21 + 6 unequal charges on the sphere S² with the Coulomb repulsion 1/r

27 classical particles lie on the unit sphere in ℝ³: 21 of kind A with charge q = 1 and 6 of kind B with charge q = 2. A pair at chord distance r has the energy qq′ times 1/r. Enclose the lowest total energy E₀.

Bounds are rounded outwards (lower ones down, upper ones up). Unless stated otherwise, gaps come from the printed bounds, and shares of the gap are rounded so that they add up.

With t = x·y = 1 − r²/2, two unit charges have f(t) = 1/(2 − 2t)^(1/2). The zonal polynomials of S² are P₁ = t, P₂ = (3t² − 1)/2, P₃ = (5t³ − 3t)/2, P₄ = (35t⁴ − 30t² + 3)/8, … By the addition theorem, Σ_ij z_i z_j P_k(t_ij) ≥ 0 for any weights z.

First take z = q. Then any h = Σ c_k P_k ≤ f with c₁, c₂, … ≥ 0 gives E₀ ≥ [1089c₀ − 45h(1)]/2, as Σq = 33 and Σq² = 45. That is the Delsarte–Yudin problem for M = 121/5 ≈ 24.2 equal particles. If their low multipoles vanished, a particle's partners would have Σ t^j = M⟨t^j⟩ − 1, with the uniform average ⟨t^j⟩, that is −1, 7.0667, −1, 3.84, −1, 2.4571, … The best h of degree m touches f at the nodes t of their Gauss or Radau rule, with weights w, and proves 22.5 Σ w f. The table skips some m, and uses the unrounded t and w.
m | t (w) | f(t) | lower bound
1 | −0.043 (23.2) | 0.6923 | 361.4
2 | −1 (5.76), 0.273 (17.44) | 0.5000, 0.8295 | 390.2
3 | −0.600 (11.47), 0.501 (11.73) | 0.5591, 1.001 | 408.4
4 | −1 (2.52), −0.333 (11.68), 0.601 (9) | 0.5000, 0.6125, 1.119 | 415.98
5 | −0.792 (6.2), −0.074 (10.04), 0.669 (6.96) | 0.5282, 0.6822, 1.230 | 420.36
7 | −0.890 (3.36), −0.461 (6.71), 0.150 (7.6), 0.712 (5.53) | 0.5144, 0.5851, 0.7671, 1.319 | 422.47

A single h touches f at the same t for all pairs, whatever their charges. Instead give pairs of the kinds a and b their own h_ab = c_ab + Σ G_k[a, b] P_k ≤ f. If the matrices G_k are positive semidefinite, each multipole term T_k = ½ Σ_ij q_i q_j G_k[a_i, a_j] P_k(t_ij) is nonnegative, and E is a constant plus Σ_pairs qq′(f − h_ab) + Σ T_k. A certificate of degree 4, checked in interval arithmetic, is
h_AA = 0.85123 + 0.6021 P₁ + 0.3789 P₂ + 0.2134 P₃ + 0.0853 P₄
h_AB = 0.84661 + 0.5759 P₁ + 0.3445 P₂ + 0.1762 P₃ + 0.0609 P₄
h_BB = 0.84009 + 0.5509 P₁ + 0.3133 P₂ + 0.146 P₃ + 0.0435 P₄
The G_k pass an exact positivity test, with determinants 3.6×10⁻⁵, 2.9×10⁻⁵, 0.00011, 1.7×10⁻⁶. The constant is qq′c_ab for each pair, less ½q² Σ_k G_k[a, a] for each particle:
E₀ ≥ 210 × 0.85123 + 252 × 0.84661 + 60 × 0.84009 − 10.5 × 1.2797 − 12 × 1.0537 = 416.42817.

Semidefinite programs give the best certificates. The middle columns are the dual optimum's nearest shell with at least 0.05 partners, as t (partners), and are uncertified.
degree | A around A | A around B | B around B | lower bound | seconds
1 | −0.02 (20) | −0.052 (21) | −0.085 (5) | 361.4 | 0.08
2 | 0.305 (15.43) | 0.26 (15.02) | 0.213 (4.19) | 390.3 | 0.1
4 | 0.644 (8.22) | 0.58 (7.14) | 0.51 (2.69) | 416.44 | 0.2
6 | 0.757 (5) | 0.669 (5.31) | 0.569 (1.9) | 422.93 | 0.2
9 | 0.779 (3.53) | 0.697 (6.43) | 0.589 (0.17) | 423.993 | 0.3
15 | 0.781 (3.4) | 0.698 (6.57) | 0.086 (3.19) | 424.033 | 0.6
24 | 0.781 (3.4) | 0.698 (6.56) | 0.078 (3.28) | 424.034 | 1.1

The best of 800 numerical descents (point group C1) has its nearest pairs in these ranges (up to four in a row).
pairs | t (partners) | energy of all such pairs
A around A | 0.82 to 0.72 (3.81), 0.66 to 0.65 (0.19), 0.58 to 0.57 (0.19), 0.51 to −0.96 (15.81) | 179.5158
A around B | 0.72 to 0.67 (4.5), 0.51 (0.17), 0.43 (0.17), 0.3 to 0.04 (5) | 196.6572
B around B | 0.6 to 0.58 (1.67), 0.08 to 0.01 (1.67), −0.31 (0.67), −0.48 (0.33) | 48.0732
So 424.034 ≤ E₀ ≤ 424.247. Relative to the correlation energy (the 97.75 saved over random positions), the gap is 1.8% with a single h of degree 7, and with matrices 64% at degree 1, 35% at 2, 8.0% at 4, 1.3% at 6, 0.26% at 9, 0.22% at 15 and 0.22% at 24.

From unrounded values, the last gap comes from f − h on AA pairs (31%), f − h on BB pairs (11%), T₉ (9%), f − h on AB pairs (7%) and other terms, each no larger (42% in all). In the degree-24 certificate, the top eigenvectors of G₁, G₂, …, times the charges, weight a B 1.86, 1.72, 1.54, 1.32, 1.05, 0.71, 0.27, −0.42 times as much as an A, against the charge ratio 2.